Ground-state bootstrap of a triangle of double wells

On the whole of ℝ³, with ħ = 1, H = ½(p_x² + p_y² + p_z²) + V and
  V = −(x² + y² + z²) + 0.5(x⁴ + y⁴ + z⁴) + 0.25[(x² − y²)² + (x² − z²)² + (y² − z²)²].
Bound the ground energy E₀ on both sides.

Bounds, including derived ones, are rounded outwards (lower ones down, upper ones up). Widths, growth factors and percentages come from the printed numbers, and keep two significant digits.

Expanded, V = x⁴ − 0.5x²y² − 0.5x²z² + y⁴ − 0.5y²z² + z⁴ − x² − y² − z². The ground state is invariant under z → −z, y → −y, x → −x, (y, z) → (z, y) and (x, y) → (y, x). The partial derivatives of V are
  V_x = 4x³ − xy² − xz² − 2x
  V_y = −x²y + 4y³ − yz² − 2y
  V_z = −x²z − y²z + 4z³ − 2z
Stationarity, ⟨[H, O]⟩ = 0, gives
  O = xp_x: ⟨p_x²⟩ = 4⟨x⁴⟩ − ⟨x²y²⟩ − ⟨x²z²⟩ − 2⟨x²⟩
So E₀ = ⟨ε⟩, with ε = 3x⁴ − 1.5x²y² − 1.5x²z² + 3y⁴ − 1.5y²z² + 3z⁴ − 2x² − 2y² − 2z².

Every state has ⟨O†O⟩ ≥ 0, and the ground state also has ⟨O†[H, O]⟩ ≥ 0, as O cannot lower its energy. For O = ∂_x + W, with a polynomial W, these are ⟨P⟩ ≥ 0 and ⟨N⟩ ≥ 0, where
  P = xV_x + W² − W_x, N = ½V_xx − 2WV_x + 0.5|∇W|², and likewise in the other variables.

From below:
  O = ∂_x + 0.5x: P₁ = 4x⁴ − x²y² − x²z² − 1.75x² − 0.5
  O = ∂_y + 0.5y: P₂ = −x²y² + 4y⁴ − y²z² − 1.75y² − 0.5
  O = ∂_z + 0.5z: P₃ = −x²z² − y²z² + 4z⁴ − 1.75z² − 0.5
  ε − 0.5P₁ − 0.5P₂ − 0.5P₃ = x⁴ − 0.5x²y² − 0.5x²z² + y⁴ − 0.5y²z² + z⁴ − 1.125x² − 1.125y² − 1.125z² + 0.75
This equals −1.2 + vᵀGv, where the positive pivots of G's Gaussian elimination show that it is a sum of squares:
  v = (z², y², x², 1), G = [1, −0.25, −0.25, −0.5625; −0.25, 1, −0.25, −0.5625; −0.25, −0.25, 1, −0.5625; −0.5625, −0.5625, −0.5625, 1.95], pivots ≈ 1.0, 0.94, 0.83, 0.052
Hence E₀ ≥ −1.2.

From above:
  O = ∂_x + 3.7x: N₄ = −29.6x⁴ + 7.4x²y² + 7.4x²z² + 20.8x² − 0.5y² − 0.5z² + 5.845
  O = ∂_y + 3.7y: N₅ = 7.4x²y² − 29.6y⁴ + 7.4y²z² − 0.5x² + 20.8y² − 0.5z² + 5.845
  O = ∂_z + 3.7z: N₆ = 7.4x²z² + 7.4y²z² − 29.6z⁴ − 0.5x² − 0.5y² + 20.8z² + 5.845
  −ε − 0.102N₄ − 0.102N₅ − 0.102N₆ = 0.0192x⁴ − 0.0096x²y² − 0.0096x²z² + 0.0192y⁴ − 0.0096y²z² + 0.0192z⁴ − 0.0196x² − 0.0196y² − 0.0196z² − 1.78857
This equals −1.86 + vᵀGv:
  v = (z², y², x², 1), G = [0.0192, −0.0048, −0.0048, −0.0098; −0.0048, 0.0192, −0.0048, −0.0098; −0.0048, −0.0048, 0.0192, −0.0098; −0.0098, −0.0098, −0.0098, 0.07143], pivots ≈ 0.019, 0.018, 0.016, 0.041
Hence E₀ ≤ 1.86.

Give weight 1 to x, y and z and weight 2 to each momentum. Both conditions, for all O up to a total weight, and stationarity, for products of two such O, form a semidefinite program in the moments. Its least and greatest ⟨H⟩ bound E₀, and its duals are checked exactly. The width between the bounds is relative to the zero-point energy, E₀ − min V ≈ 2.24.

constraints | free moments | lower | upper | width | seconds
⟨V⟩ with position moments only | 3 | −1.5001 | none | — | 0.02
weight 2, without ⟨O†[H, O]⟩ ≥ 0 | 3 | −1.15 | none | — | 0.04
weight 2 (13 operators) | 3 | −1.15 | 1.81 | 1.3 | 0.06
weight 3 (32 operators) | 7 | 0.692 | 1.30 | 0.27 | 0.2
weight 4 (71 operators) | 13 | 0.7437 | 0.804 | 0.027 | 0.4
weight 5 (140 operators) | 22 | 0.744839 | 0.74561 | 3.4×10⁻⁴ | 0.9
weight 6 (259 operators) | 36 | 0.7449019 | 0.7449103 | 3.8×10⁻⁶ | 2
weight 7 (448 operators) | 56 | 0.74490292 | 0.74490304 | 5.4×10⁻⁸ | 9

Trial states give E₀ ≤ 0.757 (Hartree product) and E₀ ≤ 0.74490311 (24 oscillator states a variable). The bootstrap's upper bound passes the first at weight 5.

With constraints left out at weight 5, each bound's distance from the opposite end of the best interval, [0.74490292, 0.74490304], grows by the factor in brackets:

restriction | lower | upper
no O above weight 2 mixes variables | 0.733 (×190) | 0.86 (×160)
no O above weight 2 mixes three variables | 0.744808 (×1.5) | 0.74573 (×1.2)
⟨O†O⟩ only without momenta | 0.727 (×280) | 0.788 (×61)
⟨O†[H, O]⟩ ≥ 0 only to weight 4, stationarity kept | 0.7437 (×19) | 0.804 (×84)
⟨O†O⟩ only to weight 4 | 0.74473 (×2.7) | 0.757 (×17)

The same constraints bound other means. The further columns are uncertified.

mean of | certified at weight 5 | a loose optimum at weight 2, without ⟨O†[H, O]⟩ ≥ 0 | Hartree product state
x² | [0.45976, 0.46018] | 1.10 | 0.45
x²y² | [0.22781, 0.22867] | 1.22 | 0.21
x⁴ | [0.50320, 0.50389] | 1.22 | 0.49
p_x² | [0.63763, 0.63807] | 0.23 | 0.64

O = x − 0.12x³ + 0.04xy² + 0.04xz² has zero mean, ⟨O[H, O]⟩ ≤ 0.4 and ⟨O²⟩ ≥ 0.383, so E₁ − E₀ ≤ 1.045 (diagonalization gives 1.038). A Gaussian with variances 0.38, 0.38 and 0.38 gives E₀ ≤ 0.930, above the best upper bound by 8.3% of the zero-point energy. The harmonic approximation min V + ½Σω, with min V ≈ −1.5 and ω ≈ 2, 3.16, 3.16, gives 2.66, which is provably too high.